Nucleation of superconductivity at a surface in a reversing magnetic field

The linearized Ginzburg–Landau operator H = −∂²/∂x² + (−i∂/∂y − A(x))² acts in the continuum half-plane, with ∂ψ/∂x = 0 at x = 0. The field B = A′ is −2 for 0 < x < 1 and 1 for x > 1, and A(0) = 0. Enclose E, the bottom of the spectrum.

Bounds are rounded outwards (lower ones down, upper ones up), and the least values of G and the parabolas' minima are rounded down. Gaps come from the printed numbers.

Here A = −2x and x − 3 in turn. For ψ = e^(iky)f(x), the potential for f is (A − k)², with lowest level E(k).

From above, take f = 16 − x² on 0 < x < 4, and 0 elsewhere.
x | ∫f² | ∫f′² | ∫Af² | ∫A²f²
0 to 1 | 3683/15 | 4/3 | −721/3 | 33212/105
1 to 4 | 1503/5 | 84 | −3393/10 | 17487/35
The best k is ⟨A⟩ ≈ −1.0613, with energy 0.1563 + 1.4940 − 1.1264, so E ≤ 0.524.

At k = −1.1, for any continuous F, expanding ∫(f′ + Ff)² ≥ 0 bounds E(k) by the least of G = F′ − F² + (A + 1.1)².
x | F | G | least
0 to 0.25 | −0.04x | 1.17 − 4.4x + 3.9984x² | 0.319
0.25 to 0.5 | −0.08 + 0.28x | 1.4836 − 4.3552x + 3.9216x² | 0.286
0.5 to 0.75 | −0.1 + 0.32x | 1.52 − 4.336x + 3.8976x² | 0.314
0.75 to 1 | 0.02 + 0.16x | 1.3696 − 4.4064x + 3.9744x² | 0.300
1 to 1.25 | 0.3 − 0.12x | 3.4 − 3.728x + 0.9856x² | 0.280
1.25 to 1.5 | −0.05 + 0.16x | 3.7675 − 3.784x + 0.9744x² | 0.283
1.5 to 1.75 | −0.35 + 0.36x | 3.8475 − 3.548x + 0.8704x² | 0.304
1.75 to 2 | −0.49 + 0.44x | 3.8099 − 3.3688x + 0.8064x² | 0.297
2 to 2.25 | −0.49 + 0.44x | 3.8099 − 3.3688x + 0.8064x² | 0.291
2.25 to 2.5 | −0.49 + 0.44x | 3.8099 − 3.3688x + 0.8064x² | 0.312
2.5 to 2.75 | −0.19 + 0.32x | 3.8939 − 3.6784x + 0.8976x² | 0.307
2.75 to 3 | 0.58 + 0.04x | 3.3136 − 3.8464x + 0.9984x² | 0.286
above 3 | −2.3 + x | −0.68 + 0.8x | 1.720
The boundary term has the right sign, as F(0) = 0 ≥ 0, so E(−1.1) ≥ 0.280, against an uncertified estimate of 0.487.

Outside −4.5 ≤ k ≤ 2.5, |A − k| ≥ 2.5 for 0 ≤ x ≤ 1. Any zero of A − k then has 2.5 magnetic lengths of uniform field on each side. Cut out with Neumann ends, that oscillator starts above 0.98|B|, and the potential is higher everywhere else, so E(k) ≥ 0.98. In between, E(k) − k² is a minimum of functions linear in k, so it's concave and lies above its chords. Fine step potentials bound E(k) at each node:
k | E(k) ≥ | parabola below E back to the last node (rounded) | its minimum
−4.5 | 10.157 | – | –
−1.7 | 0.745 | k² + 2.8386k + 2.6806 | 0.745 at −1.7
−1.2 | 0.491 | k² + 2.3920k + 1.9214 | 0.491 at −1.2
−1 | 0.496 | k² + 2.2250k + 1.7210 | 0.483 at −1.11
−0.7 | 0.603 | k² + 2.0567k + 1.5527 | 0.496 at −1
0 | 0.965 | k² + 1.2171k + 0.9650 | 0.594 at −0.61
1.2 | 0.999 | k² − 1.1717k + 0.9650 | 0.621 at 0.59
2.5 | 0.999 | k² − 3.7000k + 3.9990 | 0.576 at 1.85
The weakest stretch, −1.2 to −1, gives E ≥ 0.483.

Finite elements at k = −1.117 give E ≤ 0.48640. Adding nodes where the bound is weakest, with each E(k) bounded to five places:
nodes | weakest k | lower | gap/max abs(B) | seconds
2 | −0.35 | −7.1 | 3.8 | 0.5
4 | −1.23 | −0.6 | 0.54 | 0.8
7 | −1.17 | 0.466 | 0.010 | 1
10 | −1.10 | 0.48622 | 9.0e-5 | 2
With 10 nodes, the parabolas stay above the unrounded upper bound outside [−1.13, −1], so any minimizing k lies there.

At k = −1.117, ⟨x⟩ ≈ 1.17, ⟨(A − k)²⟩ ≈ 0.331 and E″ ≈ 1.5, and the regions hold 0.4686 and 0.5314 of the state (uncertified). The band dips at least 0.513 below the bulk Landau level 1.